Two-electron density-matrix bounds for singlet TiC at 2 Å, (6e, 9o)

The bond is stretched from 1.63 to 2 Å. H is the Coulomb Hamiltonian of 6 electrons in the 9 natural orbitals of a ¹A₁ CASSCF/cc-pVDZ solution, with 11 inner orbitals (7 a₁, 2 b₁, 2 b₂) kept full. This finite model is defined by its integrals in double precision, and its lower bounds say nothing about the continuum.

Orbitals (C2v labels; main atomic weights; outer means beyond the valence shells):
1 (b₁), 2 (b₂): π; Ti 3d 55%, C 2p 44%
3 (a₁): σ; C 2p 43%, Ti 4s 42%
4 (a₁): σ*; C 2p 44%, Ti 4s 40%, non-valence 12%
5 (b₁), 6 (b₂): π*; C 2p 53%, Ti 3d 44%
7 (a₁): σ*; Ti 3d 75%, C 2p 10%, non-valence 12%
8 (a₁), 9 (a₂): outer C dδ

The determinant Φ with occupations |222000000⟩ lies at −885.9158 hartree. E is H's lowest singlet eigenvalue, in millihartree (mEh) from there, and −E will be called the correlation energy. How closely does each positivity condition bound E, and what does it forbid?

Energy bounds are rounded outwards (lower ones down, upper ones up). The gaps and percentages that follow come from the printed numbers, and are rounded down where marked ≥.

⟨H⟩ is linear in the one- and two-electron density matrices (the moments), so its minimum under conditions that every state obeys is a lower bound, here certified in interval arithmetic. The minimizing moments are called the optimum. With annihilators a, occupations n = a†a and their total N, ⟨B†B⟩ ≥ 0 for any linear combination B of monomials aa (D), a†a† (Q) or a†a (G). For aaa (T1) or a†aa (T2), the three-electron terms cancel in ⟨B†B + BB†⟩ ≥ 0. The moments are spin-invariant, and obey the sum rules ⟨X(N − 6)⟩ = ⟨XS_z⟩ = 0 for X = 1 or a†a. So the 6 electrons form 6 singlet and 9 triplet pairs, and the 12 holes 21 and 45. The 498 distinct moments fill blocks of these sizes.
operators | A₁ | A₂ | B₁ | B₂
D, Q, spin 0 | 17 | 8 | 10 | 10
D, Q, spin 1 | 8 | 8 | 10 | 10
G, spin 0 | 25 | 16 | 20 | 20
G, spin 1 | 25 | 16 | 20 | 20
T1, spin 1/2 | 64 | 56 | 60 | 60
T1, spin 3/2 | 16 | 24 | 22 | 22
T2, spin 1/2 | 196 | 169 | 182 | 182
T2, spin 3/2 | 80 | 80 | 82 | 82

H couples Φ by V = 119 mEh to a function with occupations |220200000⟩ that lies Δ = 130 above it, so those two alone reach about Δ/2 − √(V² + Δ²/4) = −71. Full CI (672 ¹A₁ functions) gives a state Ψ with the leading weights |222000000⟩ 0.522, |220200000⟩ 0.154, |202002000⟩ 0.052, |022020000⟩ 0.052, |112011000⟩ 0.043, |211101000⟩ 0.032 and occupations 1.681, 1.681, 1.467, 0.513, 0.317, 0.317, 0.021, 0.002, 0.002. With such a weight, Φ may lie well above the Hartree–Fock determinant, which would make relative gaps look smaller. Ψ proves E ≤ −275.81 and is numerically exact, so a lower bound's gap to that is its own slack. Among cheaper upper bounds, CISD (57 functions) gives −208, CISDT (203 functions) gives −211 and CISDTQ (458 functions) gives −266.4.

In the ladder, Pauli caps each spin orbital at one electron. An eigenvalue is the least value of a condition's mean square over B with coefficients of norm 1, and the last column has those below −10⁻⁵ of the next two conditions, at each optimum.
conditions | E ≥ | gap | gap over −E | seconds | eigenvalues
D | −1782 | 1506.19 | 546% | 0.08 | Q −2.0, G −4.2
D+Pauli | −1750 | 1474.19 | 534% | 0.08 | Q −1.0, G −2.9
DQ | −1610 | 1334.19 | 484% | 0.09 | G −1.9, T1 −0.48
DG | −298.0 | 22.19 | 8.0% | 0.2 | Q −0.088, T1 −0.094
DQG | −296.4 | 20.59 | 7.5% | 0.2 | T1 −0.034, T2 −0.051
DQG+T1 | −289.95 | 14.14 | 5.1% | 0.4 | T2 −0.020
DQG+T2 | −279.97 | 4.16 | 1.5% | 2.9 | T1 −0.00027
DQG+T1+T2 | −279.96 | 4.15 | 1.5% | 3.4 | –

The D+Pauli optimum violates Q, for example on orbitals 3 [σ] and 4 [σ*]. Take B₁ = a†₃↑a†₄↓ and B₂ = a†₃↑a†₃↓.
rounded mean of | Ψ | D+Pauli
B₁†B₁ = (1−n₃↑)(1−n₄↓) = 1 − n₃↑ − n₄↓ + n₃↑n₄↓ | 0.024 | 0.057
B₂†B₂ = (1−n₃↑)(1−n₃↓) = 1 − n₃↑ − n₃↓ + n₃↑n₃↓ | 0.221 | −0.038
B₁†B₂ = −(1 − n₃↑)a†₃↓a₄↓ | 0.008 | −0.468
The last column's −0.038 for B₂ is already impossible, and the cross term makes it worse. For B = B₁ + B₂, ⟨B†B⟩ = 0.057 − 0.038 − 2×0.468 = −0.917, against 0.261 in Ψ. In all, Q closes 9.5% of the D+Pauli gap. Imposing this 2×2 block alone gives E ≥ −1730, or 14% of the gain from Q. All of Q on these 2 orbitals gives E ≥ −1720, or 21% of that gain.

The DQ optimum violates G, for example on orbitals 1, 2 [π] and 5, 6 [π*]. Take B₁ = a†₁↑a₂↑ and B₂ = a†₅↓a₆↓.
rounded mean of | Ψ | DQ
B₁†B₁ = (1−n₁↑)n₂↑ = n₂↑ − n₁↑n₂↑ | 0.125 | 0.001
B₂†B₂ = (1−n₅↓)n₆↓ = n₆↓ − n₅↓n₆↓ | 0.124 | 0.000
B₁†B₂ = a†₂↑a₁↑a†₅↓a₆↓ = a†₂↑a†₅↓a₆↓a₁↑ | 0.072 | 0.240
In the last column B₂ has a mean square of about zero, which by Cauchy–Schwarz leaves no room for such a cross term. For B = B₁ − B₂, ⟨B†B⟩ = 0.001 + 0.000 − 2×0.240 = −0.479, against 0.105 in Ψ. In all, G closes 98% of the DQ gap. Imposing this 2×2 block alone gives E ≥ −1608, or 0.2% of the gain from G. All of G on these 4 orbitals gives E ≥ −1364, or 19% of that gain.

The DG optimum violates Q, for example on orbitals 1 [π], 3 [σ] and 4 [σ*]. Take B₁ = a†₄↑a†₄↓, B₂ = a†₃↑a†₃↓ and B₃ = a†₁↑a†₁↓.
rounded mean of | Ψ | DG
B₁†B₁ = (1−n₄↑)(1−n₄↓) = 1 − n₄↑ − n₄↓ + n₄↑n₄↓ | 0.702 | 0.707
B₂†B₂ = (1−n₃↑)(1−n₃↓) = 1 − n₃↑ − n₃↓ + n₃↑n₃↓ | 0.221 | 0.219
B₃†B₃ = (1−n₁↑)(1−n₁↓) = 1 − n₁↑ − n₁↓ + n₁↑n₁↓ | 0.106 | 0.101
B₁†B₂ = a₄↓a₄↑a†₃↑a†₃↓ = a†₃↑a†₃↓a₄↓a₄↑ | −0.384 | −0.400
B₁†B₃ = a₄↓a₄↑a†₁↑a†₁↓ = a†₁↑a†₁↓a₄↓a₄↑ | −0.006 | −0.050
B₂†B₃ = a₃↓a₃↑a†₁↑a†₁↓ = a†₁↑a†₁↓a₃↓a₃↑ | 0.005 | −0.025
For B = B₁ + 2B₂ + B₃, the last column gives ⟨B†B⟩ = 0.707 + 4×0.219 + 0.101 − 4×0.400 − 2×0.050 − 4×0.025 = −0.116, against 0.164 in Ψ. In all, Q closes 7.2% of the DG gap. Imposing this 3×3 block alone gives E ≥ −297.8, or 13% of the gain from Q. All of Q on these 3 orbitals gives E ≥ −297.7, or 19% of that gain.

The DQG optimum violates T1, for example on orbitals 1, 2 [π] and 5, 6 [π*]. Take B₁ = a₅↓a₂↑a₁↑ and B₂ = a₆↑a₂↓a₂↑ (braces are anticommutators).
rounded mean of | Ψ | DQG
{B₁†, B₁} = n₁↑n₂↑n₅↓ + (1−n₁↑)(1−n₂↑)(1−n₅↓) = 1 − n₁↑ − n₂↑ − n₅↓ + n₁↑n₂↑ + n₁↑n₅↓ + n₂↑n₅↓ | 0.012 | 0.000
{B₂†, B₂} = n₂↑n₂↓n₆↑ + (1−n₂↑)(1−n₂↓)(1−n₆↑) | 0.002 | −0.005
{B₁†, B₂} = −[n₂↑ + (1−n₂↑)]a†₁↑a†₅↓a₆↑a₂↓ = −a†₁↑a†₅↓a₆↑a₂↓ | 0.001 | 0.015
The last column's −0.005 for B₂ is already impossible, and the cross term makes it worse. For B = B₁ − B₂, ⟨B†B + BB†⟩ = 0.000 − 0.005 − 2×0.015 = −0.035, against 0.012 in Ψ. In all, T1 closes 31% of the DQG gap. Imposing this 2×2 block alone gives E ≥ −296.2, or 3.1% of the gain from T1. All of T1 on these 4 orbitals gives E ≥ −294.90, or 23% of that gain.

The DQG optimum violates T2, for example on orbitals 2 [π], 3 [σ], 4 [σ*] and 6 [π*]. Take B₁ = a†₃↓a₄↓a₂↑ and B₂ = a†₃↓a₆↓a₃↑.
rounded mean of | Ψ | DQG
{B₁†, B₁} = n₂↑(1−n₃↓)n₄↓ + (1−n₂↑)n₃↓(1−n₄↓) = n₃↓ − n₂↑n₃↓ + n₂↑n₄↓ − n₃↓n₄↓ | 0.286 | 0.299
{B₂†, B₂} = n₃↑(1−n₃↓)n₆↓ + (1−n₃↑)n₃↓(1−n₆↓) | 0.053 | 0.008
{B₁†, B₂} = [(1−n₃↓) + n₃↓]a†₂↑a†₄↓a₆↓a₃↑ = a†₂↑a†₄↓a₆↓a₃↑ | 0.088 | 0.078
In the last column the cross term's size exceeds the Cauchy–Schwarz limit √(0.299×0.008) = 0.049. For B = B₁ − 3B₂, ⟨B†B + BB†⟩ = 0.299 + 9×0.008 − 6×0.078 = −0.097, against 0.235 in Ψ. In all, T2 closes 80% of the DQG gap. Imposing this 2×2 block alone gains next to nothing. All of T2 on these 4 orbitals gives E ≥ −295.48, or 5.6% of the gain from T2.

The DQG+T1 optimum violates T2, for example on orbitals 2 [π], 3 [σ], 4 [σ*] and 5, 6 [π*]. Take B₁ = a†₄↓a₆↑a₃↑, B₂ = a†₅↓a₅↑a₂↑ and B₃ = a†₆↓a₆↑a₂↑, with {B₁†, B₂} = 0.
rounded mean of | Ψ | DQG+T1
{B₁†, B₁} = n₃↑(1−n₄↓)n₆↑ + (1−n₃↑)n₄↓(1−n₆↑) = n₄↓ − n₃↑n₄↓ + n₃↑n₆↑ − n₄↓n₆↑ | 0.2887 | 0.2828
{B₂†, B₂} = n₂↑n₅↑(1−n₅↓) + (1−n₂↑)(1−n₅↑)n₅↓ | 0.0560 | 0.0635
{B₃†, B₃} = n₂↑n₆↑(1−n₆↓) + (1−n₂↑)(1−n₆↑)n₆↓ | 0.0504 | 0.0393
{B₁†, B₃} = −[n₆↑ + (1−n₆↑)]a†₃↑a†₆↓a₄↓a₂↑ = −a†₃↑a†₆↓a₄↓a₂↑ | −0.0877 | −0.0699
{B₂†, B₃} = [n₂↑ + (1−n₂↑)]a†₅↑a†₆↓a₆↑a₅↓ = a†₅↑a†₆↓a₆↑a₅↓ | −0.0287 | −0.0386
For B = 2B₁ + 4B₂ + 7B₃, the last column gives ⟨B†B + BB†⟩ = 4×0.2828 + 16×0.0635 + 49×0.0393 − 28×0.0699 − 56×0.0386 = −0.0459, against 0.4576 in Ψ. In all, T2 closes 71% of the DQG+T1 gap. Imposing this 3×3 block alone gains next to nothing. All of T2 on these 5 orbitals gives E ≥ −289.85, or 1.0% of the gain from T2.

The optima's moments, here and above, are uncertified. In this selection, n with no arrow counts both spins, and S is an orbital's spin.
rounded mean of | Ψ | DQG+T1+T2 | DQG+T1 | DQG | DQ
n₁, n₂ | 1.681 | 1.680 | 1.687 | 1.680 | 1.227
n₃ | 1.467 | 1.473 | 1.502 | 1.521 | 0.655
n₄ | 0.513 | 0.506 | 0.486 | 0.514 | 0.484
n₅, n₆ | 0.317 | 0.317 | 0.295 | 0.273 | 0.773
n₇ | 0.021 | 0.025 | 0.044 | 0.056 | 0.859
n₈, n₉ | 0.002 | 0.002 | 0.002 | 0.002 | 0.001
a†₄↑a†₄↓a₃↓a₃↑ | −0.384 | −0.381 | −0.384 | −0.402 | 0.062
a†₅↑a†₅↓a₁↓a₁↑ | −0.278 | −0.275 | −0.273 | −0.277 | −0.319
a†₆↑a†₆↓a₁↓a₁↑ | −0.026 | −0.024 | −0.022 | −0.035 | 0.031
S₅·S₆ | −0.043 | −0.048 | −0.058 | −0.040 | 0.099
S₁·S₂ | −0.043 | −0.048 | −0.053 | −0.055 | 0.099

So −279.96 ≤ E ≤ −275.81. CISD provably holds at least 208/296.4 ≥ 70.1% of the correlation energy by DQG, and 208/279.96 ≥ 74.2% by DQG+T1+T2.